The vertical singlet–triplet gap of H₂NSi⁺, by partitioning

H₂NSi⁺ is planar (yz), with N–Si in that order along the twofold axis z. It has N–H = 1.03 Å, N–Si = 1.67 Å and ∠HNSi = 125°. Ĥ is the Coulomb Hamiltonian of 8 electrons (14 more are frozen) in 9 orbitals: 6a₁² 2b₂² 2b₁² 7a₁² of Hartree–Fock (RHF) in cc-pVDZ, and the 5 virtual combinations closest to the STO-3G space. Its rounded integrals define a finite-basis problem, not the continuum one. Energies are in mEh, with totals counted from E(RHF) = −344.282 Eh. The Fock levels are 6a₁ −942 (52% on N), 2b₂ −903 (61% on N), 2b₁ −681 (84% on N), 7a₁ −672 (83% on Si), 3b₂ −136 (96% on Si), 3b₁ −89 (84% on Si), 8a₁ 194 (53% on Si), 4b₂ 381 (59% on H) and 9a₁ 387 (44% on H). Percentages are uncertified weights of orbitals on sets of like atoms and, below, of vectors in excitations i → a of the RHF determinant (only the largest are listed). The active orbitals are then relaxed to minimize the mean energy of the two states below (CASSCF), and keep their names.

Bound G = E(triplet) − E(singlet) between the lowest states of each spin in these orbitals (labels in C₂v), from growing sets of perturbatively selected configurations. Bounds are rounded outwards. Widths are taken from the printed bounds; other table entries, intermediate steps and diagnostics use unrounded values.

As an exception, the bounds on G come from the printed bounds on the two energies. The Ritz bound U is rounded up.

Each set starts from the heaviest configuration in its spin's lowest state, as found by an untimed diagonalization. The kept configurations give a Ritz bound U, with residual r. Replacing Ĥ's block among the others by anything smaller gives a lower bound, as a small Schur complement. Two choices are a flat floor q, and a scaled diagonal U + κ(D − U), with D each configuration's mean energy. The best q and κ are found from that whole block, and proved by Cholesky factorizations. For small r, the scaled bound is usually about U − e₂/κ, where e₂ = Σr²/(D − U) is the second-order correction.

The singlet (1408 ¹A₁ states) starts from RHF's occupations. Its largest second-order terms are 18.3 (2b₂ 2b₁ → 3b₁ 4b₂), 18.1 (2b₁² → 3b₁²) and 14.7 (6a₁ 2b₁ → 3b₁ 9a₁). With a residual norm of 439.33 and q = 313, the flat bound is 158.94 − √(154.06² + 439.33²) ≈ −306.7.
kept | ms | U | ‖r‖ | q | flat bound | e₂ | κ | scaled bound | state that limits κ
1 | 690 | 4.9 | 439 | 313 | −306.7 | 131 | 0.53 | −187.3 | 40% 2b₂ → 3b₂
7 | 650 | −44.0 | 320 | 353 | −227.3 | 56.5 | 0.56 | −137.6 | 55% 2b₂ → 3b₂
26 | 690 | −80.4 | 191 | 380 | −164.4 | 16.5 | 0.61 | −108.6 | 50% 2b₂ → 3b₂
92 | 740 | −94.1 | 94.8 | 414 | −119.6 | 3.18 | 0.63 | −99.9 | 60% 2b₁² → 3b₂²
257 | 830 | −96.4 | 48.7 | 639 | −100.2 | 0.732 | 0.64 | −97.7 | 62% 2b₁² → 3b₂²
634 | 1300 | −97.105 | 15.9 | 1129 | −97.331 | 0.0635 | 0.77 | −97.192 | 23% 6a₁ 7a₁² → 4b₂² 9a₁
With 257 kept, the scaled bound is 0.53 under the uncertified −97.168, and the flat one 3.0. Plain U − e₂ is no bound: with 26 kept it gives −96.9, above that −97.168.

The triplet (1912 ³B₂ states) starts from 7a₁ → 3b₂. Its largest second-order terms are 18.9 (2b₂ 2b₁ 7a₁ → 3b₂ 3b₁ 4b₂), 17.8 (2b₁² 7a₁ → 3b₂ 3b₁²) and 15.1 (6a₁ 2b₁ 7a₁ → 3b₂ 3b₁ 9a₁). With a residual norm of 430.92 and q = 324, the flat bound is 217.51 − √(106.49² + 430.92²) ≈ −226.4.
kept | ms | U | ‖r‖ | q | flat bound | e₂ | κ | scaled bound | state that limits κ
1 | 3900 | 111.1 | 431 | 324 | −226.4 | 128 | 0.45 | −99.4 | 67% 6a₁ → 3b₂
12 | 1900 | 77.1 | 342 | 446 | −135.5 | 69.1 | 0.55 | −37.7 | 71% 2b₁ 7a₁ → 3b₂ 3b₁
30 | 1700 | 58.7 | 275 | 447 | −86.2 | 45.3 | 0.57 | −15.8 | 70% 2b₁ 7a₁ → 3b₂ 3b₁
115 | 1600 | 22.5 | 127 | 764 | −4.2 | 6.38 | 0.67 | 12.0 | 20% 7a₁² → 4b₂ 9a₁
357 | 2000 | 17.7 | 57.9 | 773 | 12.5 | 1.13 | 0.71 | 15.9 | 26% 7a₁² → 4b₂ 9a₁
862 | 3800 | 16.68 | 18.0 | 1224 | 16.38 | 0.0913 | 0.76 | 16.55 | 29% 2b₂ 2b₁² → 3b₂² 9a₁
With 357 kept, the scaled bound is 0.69 under the uncertified 16.585, and the flat one 4.1. Ignoring the signs outside the kept 357, as Gershgorin's discs do, would cut κ from 0.71 to 0.03.

Factorizations show that no other symmetry of either spin in this space falls below its bound. Row by row, with the better lower bound, G lies in [−104.3, 298.4], [6.3, 214.7], [64.6, 167.3], [106.1, 122.4], [112.3, 115.4] and [113.655, 113.872]. The last is [3.0927, 3.0987] eV, with a width of 0.19% of the uncertified |G| = 113.8 mEh. In this space the singlet is lower, as row 2 is the first to show.

Varying N–Si, with new orbitals and about 45% kept:
N–Si | singlet | energy | triplet | energy | G
1.50 Å | ¹A₁, 93% RHF's occupations | [−70.740, −70.683] | ³B₂, 95% 7a₁ → 3b₂ | [41.738, 41.826] | [112.421, 112.566]
1.67 Å | ¹A₁, 93% RHF's occupations | [−97.192, −97.105] | ³B₂, 94% 7a₁ → 3b₂ | [16.55, 16.68] | [113.655, 113.872]
2.00 Å | ¹A₁, 86% RHF's occupations | [−53.44, −53.30] | ³A₂, 85% 2b₁ → 3b₂ | [22.33, 22.44] | [75.63, 75.88]

So G is higher at 1.67 Å than at any other value shown.